Ground-state bootstrap of two coupled Kerr oscillators with two-photon driving

Bosonic modes a and b have, with no cut-off on the number of quanta,
  H = a†²a² + a†a − 2(a†² + a²) + b†²b² + b†b − 2(b†² + b²) − 2(a†b + b†a).
Bound its lowest eigenvalue E₀ on both sides.

Bounds, including derived ones, are rounded outwards (lower ones down, upper ones up). Widths and growth factors come from the printed numbers, and keep two significant digits.

Means are taken in a ground state, averaged over (a, b) → (−a, −b), (a, b) → (b, a) and complex conjugation, so they are real. The equations of motion are
  [a, H] = 2a†a² − 4a† + a − 2b
  [b, H] = 2b†b² − 2a − 4b† + b
Stationarity, ⟨[O, H]⟩ = 0, gives
  O = a²: 4⟨a†a³⟩ + 4⟨a²⟩ − 8⟨a†a⟩ − 4⟨ab⟩ − 4 = 0
  O = ab: 2⟨a†a²b⟩ + 2⟨b†ab²⟩ − 2⟨a²⟩ + 2⟨ab⟩ − 8⟨b†a⟩ − 2⟨b²⟩ = 0
  O = b²: 4⟨b†b³⟩ − 4⟨ab⟩ + 4⟨b²⟩ − 8⟨b†b⟩ − 4 = 0
No operator lowers the ground energy, so ⟨O†[H, O]⟩ ≥ 0:
  O = a: −2⟨a†²a²⟩ + 4⟨a²⟩ − ⟨a†a⟩ + 2⟨b†a⟩ ≥ 0
  O = a†: 2⟨a†²a²⟩ − 4⟨a²⟩ + 5⟨a†a⟩ − 2⟨b†a⟩ + 1 ≥ 0
  O = a†a: 8⟨a²⟩ + 2⟨b†a⟩ ≥ 0
  O = a†b: 2⟨a†²b†a²b⟩ − 2⟨a†b†²ab²⟩ + 2⟨a†b†a²⟩ − 4⟨b†a²b⟩ + 4⟨a†ab²⟩ + 4⟨a†b†ab⟩ − 2⟨b†²ab⟩ − 2⟨b†²b²⟩ + 2⟨b†a⟩ + 4⟨b²⟩ ≥ 0

By themselves, squares O†O with O above degree 2 add nothing, since their leading terms can't cancel. They count in the rows that impose both ⟨O†O⟩ ≥ 0 and ⟨O†[H, O]⟩ ≥ 0. The table has the least and greatest ⟨H⟩ that the constraints allow, for all O up to a degree, from exactly checked semidefinite duals. The width between them is relative to 0.0558, the best upper bound's gain over the best coherent state, whose energy is about −12.5.

constraints | free moments | lower | upper | width | seconds
squares only | 15 | −12.6108 | none | — | 0.05
both, degree 2 | 21 | −12.6096 | −4.3448 | 150 | 0.1
both, degree 3 | 44 | −12.5738 | −12.4373 | 2.4 | 0.3
both, degree 4 | 78 | −12.5557553 | −12.555675 | 0.0014 | 2
both, degree 5 | 125 | −12.5557522254 | −12.555714 | 6.9×10⁻⁴ | 14
both, degree 6 | 187 | −12.5557522254 | −12.555732 | 3.6×10⁻⁴ | 86

A trial state with 30 oscillator states a mode gives E₀ ≤ −12.5557522253. With constraints left out at degree 4, each bound's distance from the opposite end of the best interval, [−12.5557522254, −12.5557522253], grows by the factor in brackets:

restriction | lower | upper
O above degree 2 only annihilates | −12.5860 (×9800) | −12.2238 (×4300)
O above degree 2 has at most one creation operator | −12.55588 (×42) | −12.5509 (×63)
no O above degree 2 mixes modes | −12.5570 (×410) | −12.5167 (×510)
⟨O†[H, O]⟩ ≥ 0 only to degree 3, stationarity kept | −12.5557553 (×1.0) | −12.555661 (×1.2)
⟨O†O⟩ only to degree 3 | −12.55669 (×300) | −12.5500 (×74)

With ⟨H⟩ at most the trial state's energy, the constraints bound other means, beside uncertified values.

mean of | certified at degree 4 | an optimum with squares only
a†a | [2.55221, 2.55223] | 2.57
a†²a² | [6.24446, 6.24449] | 6.22
a†² + a² | [4.98746, 4.98748] | 4.98
a†b + b†a | [5.09962, 5.09963] | 5.14
a†b† + ab | [5.07434, 5.07437] | 5.06
a†b†ab | [6.46197, 6.46200] | 6.45

The best coherent state, rounded to a = 1.6 and b = 1.6, gives E₀ ≤ −12.4928. The ratio ⟨a†²a²⟩/⟨a†a⟩² is in [0.9586, 0.9587], so the number distribution is narrower than Poisson's. The covariance of a†a and b†b is negative, in [−0.05191, −0.05177].